One electron on the bare nuclei of C₃H₃NO₂ (SMILES CC(=O)N=C=O)

The 9 nuclei of C₃H₃NO₂ are fixed by this idealized Z-matrix, in bohr and degrees:
C1
C2 C1 2.85
O3 C2 2.3 C1 121
N4 C2 2.6 C1 113 O3 180
C5 N4 2.2 C2 115 C1 180
O6 C5 2.2 N4 180
H7 C1 2.05 C2 110 O3 −120
H8 C1 2.05 C2 110 O3 120
H9 C1 2.05 C2 110 O3 0
One nonrelativistic electron in ℝ³ has H = −½Δ − Σ Zᵢ/rᵢ in atomic units. We enclose the deepest levels of this ion, C₃H₃NO₂⁴³⁺.

Bounds are rounded outwards (lower ones down, upper ones up). Percentages come from the printed numbers.

Near a nucleus Z, the other 8 attract by Φ + U₁ + U₂ + …, where the multipole Uₗ has the angular mean square (Mₗrˡ)²/(2l+1), so M₁ is the field. Its 1s level should be near e = −Z²/2 − Φ. Distances are shown rounded, but all sums use them unrounded.
C1: Φ = 6/2.85 + 8/4.49 + 7/4.55 + 6/6.55 + 8/8.65 + 3×1/2.05 ≈ 8.731, so e ≈ −26.731. The fields, 0.74 from C2, 0.40 from O3, 0.34 from N4, 0.24 from H7 and 4 more, combine to M₁ = 1.37; M₂ = 0.283 and M₃ = 0.210.
C2: Φ = 6/2.85 + 8/2.3 + 7/2.6 + 6/4.05 + 8/5.98 + 3×1/4.04 ≈ 11.836, so e ≈ −29.836. The fields, 1.5 from O3, 1.0 from N4, 0.74 from C1, 0.37 from C5 and 4 more, combine to M₁ = 0.775; M₂ = 0.783 and M₃ = 0.432.
O3: Φ = 6/4.49 + 6/2.3 + 7/4.37 + 6/4.88 + 8/6.19 + 2×1/5.82 + 1/4.74 ≈ 8.624, so e ≈ −40.624. The fields, 1.1 from C2, 0.37 from N4, 0.30 from C1, 0.25 from C5 and 4 more, combine to M₁ = 2.01; M₂ = 0.586 and M₃ = 0.220.
N4: Φ = 6/4.55 + 6/2.6 + 8/4.37 + 6/2.2 + 8/4.4 + 2×1/5.07 + 1/6.29 ≈ 10.558, so e ≈ −35.058. The fields, 1.2 from C5, 0.89 from C2, 0.42 from O3, 0.41 from O6 and 4 more, combine to M₁ = 1.69; M₂ = 0.732 and M₃ = 0.356.
C5: Φ = 6/6.55 + 6/4.05 + 8/4.88 + 7/2.2 + 8/2.2 + 2×1/7.13 + 1/8.07 ≈ 11.257, so e ≈ −29.257. The fields, 1.7 from O6, 1.4 from N4, 0.37 from C2, 0.34 from O3 and 4 more, combine to M₁ = 0.714; M₂ = 1.47 and M₃ = 0.054.
O6: Φ = 6/8.65 + 6/5.98 + 8/6.19 + 7/4.4 + 6/2.2 + 2×1/9.25 + 1/10.0 ≈ 7.624, so e ≈ −39.624. The fields, 1.2 from C5, 0.36 from N4, 0.21 from O3, 0.17 from C2 and 4 more, combine to M₁ = 2.03; M₂ = 0.689 and M₃ = 0.278.

Cutting space into disjoint balls and their exterior, with Neumann conditions, lowers every level. For a nucleus alone in a ball of radius d, the slopes of hydrogen's regular s and p solutions at Zd give floors, in units of Z²: O (d = 0.9) has its first two levels above −0.501×64 and −0.167×64; N (d = 0.8) has its first two levels above −0.503×49 and −0.181×49; C (d = 0.8) has its first two levels above −0.509×36 and −0.193×36; H (d = 0.6) has no level under −2.557. In C2's ball the others attract by at most Σ Z/(distance − 0.8) ≈ 6/2.05 + 8/1.5 + 7/1.8 + 6/3.25 + 8/5.18 + 3×1/3.24, which rounds up to 16.5. The exterior's potential is harmonic, so it is lowest on some ball's surface. For each ball, here are that attraction, the floors under its first two levels, and the floor under the potential on its surface.
ball | others | first | second | surface
C1 | 11.5 | −29.9 | −18.5 | −19.0
C2 | 16.5 | −34.9 | −23.5 | −24.0
O3 | 11.7 | −43.8 | −22.4 | −20.6
N4 | 14.4 | −39.1 | −23.3 | −23.2
C5 | 16.1 | −34.5 | −23.1 | −23.6
O6 | 10.5 | −42.6 | −21.2 | −19.4
H7 (the worst H) | 11.6 | −14.2 | – | −13.3
So at most 6 levels lie under ρ = −24, set by C2's surface, and the ground energy is at least −43.8, against −968 for the united atom.

With that count, Temple's lower bound lies about σ²/(−24 − e) under the energy of a trial function with variance σ². A plain 1s has σ² ≈ M₁²/Z² + 9M₂²/2Z⁴ + 45M₃²/Z⁶. The factor 1 + Σ Uₗ(1/(lZ²) + r/((l+1)Z)), over l ≤ L, cancels those multipoles and gains about 9M₁²/4Z⁴ + 15M₂²/2Z⁶ + 525M₃²/8Z⁸.
C1: σ² ≈ 1.37²/36 + 0.283²/288 + 0.210²/1037 ≈ 0.052, and with every remainder bounded it is at most 0.054, costing 0.054/2.73 = 0.020. Polarizing gains 0.0033 + 1.3×10⁻⁵ + 1.7×10⁻⁶, and leaves σ² ≤ 0.00067, 0.00018, 0.00012 for L = 1, 2, 3.
C2: σ² ≈ 0.775²/36 + 0.783²/288 + 0.432²/1037 ≈ 0.019, and with every remainder bounded it is at most 0.020, costing 0.020/5.84 = 0.0034. Polarizing gains 0.0010 + 9.9×10⁻⁵ + 7.3×10⁻⁶, and leaves σ² ≤ 0.0026, 0.00028, 4.5×10⁻⁵ for L = 1, 2, 3.
O3: σ² ≈ 2.01²/64 + 0.586²/910 + 0.220²/5825 ≈ 0.064, and with every remainder bounded it is at most 0.064, costing 0.064/16.6 = 0.0039. Polarizing gains 0.0022 + 9.8×10⁻⁶ + 1.9×10⁻⁷, and leaves σ² ≤ 0.00058, 5.3×10⁻⁵, 4.0×10⁻⁵ for L = 1, 2, 3.
N4: σ² ≈ 1.69²/49 + 0.732²/534 + 0.356²/2614 ≈ 0.059, and with every remainder bounded it is at most 0.060, costing 0.060/11.1 = 0.0054. Polarizing gains 0.0027 + 3.4×10⁻⁵ + 1.4×10⁻⁶, and leaves σ² ≤ 0.0012, 0.00014, 6.4×10⁻⁵ for L = 1, 2, 3.
C5: σ² ≈ 0.714²/36 + 1.47²/288 + 0.054²/1037 ≈ 0.022, and with every remainder bounded it is at most 0.023, costing 0.023/5.26 = 0.0044. Polarizing gains 0.00089 + 0.00035 + 1.1×10⁻⁷, and leaves σ² ≤ 0.0081, 0.00018, 0.00018 for L = 1, 2, 3.
O6: σ² ≈ 2.03²/64 + 0.689²/910 + 0.278²/5825 ≈ 0.065, and with every remainder bounded it is at most 0.065, costing 0.065/15.6 = 0.0042. Polarizing gains 0.0023 + 1.4×10⁻⁵ + 3.0×10⁻⁷, and leaves σ² ≤ 0.00077, 6.4×10⁻⁵, 4.4×10⁻⁵ for L = 1, 2, 3.

Lehmann's method treats the 6 functions together: if (H−λ)(H−ρ) is negative on the span of m of them, m levels lie between λ and ρ. Terms between sites are bounded by Cauchy–Schwarz. This and Ritz's upper bounds take 0.7 s of interval arithmetic. The table has each level's enclosure without polarization, its widths before rounding as L grows, and the best enclosure.
level | near | L=0 | widths at L=1, 2, 3 | best | width/Φ
1 | O3 | [−40.6277, −40.6238] | 3×10⁻⁵, 3×10⁻⁶, 2×10⁻⁶ | [−40.626043, −40.626040] | 3×10⁻⁵%
2 | O6 | [−39.6279, −39.6236] | 5×10⁻⁵, 4×10⁻⁶, 2×10⁻⁶ | [−39.625950, −39.625947] | 4×10⁻⁵%
3 | N4 | [−35.0634, −35.0579] | 0.0001, 1×10⁻⁵, 5×10⁻⁶ | [−35.060651, −35.060644] | 7×10⁻⁵%
4 | C2 | [−29.8391, −29.8356] | 0.0004, 5×10⁻⁵, 9×10⁻⁶ | [−29.836847, −29.836837] | 8×10⁻⁵%
5 | C5 | [−29.2614, −29.2571] | 0.002, 4×10⁻⁵, 4×10⁻⁵ | [−29.25840, −29.25834] | 0.0005%
6 | C1 | [−26.751, −26.731] | 0.0002, 6×10⁻⁵, 4×10⁻⁵ | [−26.73458, −26.73453] | 0.0006%

The O levels spread over at least 1.00, from O3 up to O6. The C levels spread over at least 3.10, from C2 up to C1. To more digits C1's e is in [−26.7312324, −26.7312323], so level 6 lies between 0.00329 and 0.00335 below it. The balls' −43.8 was 7.8% too low.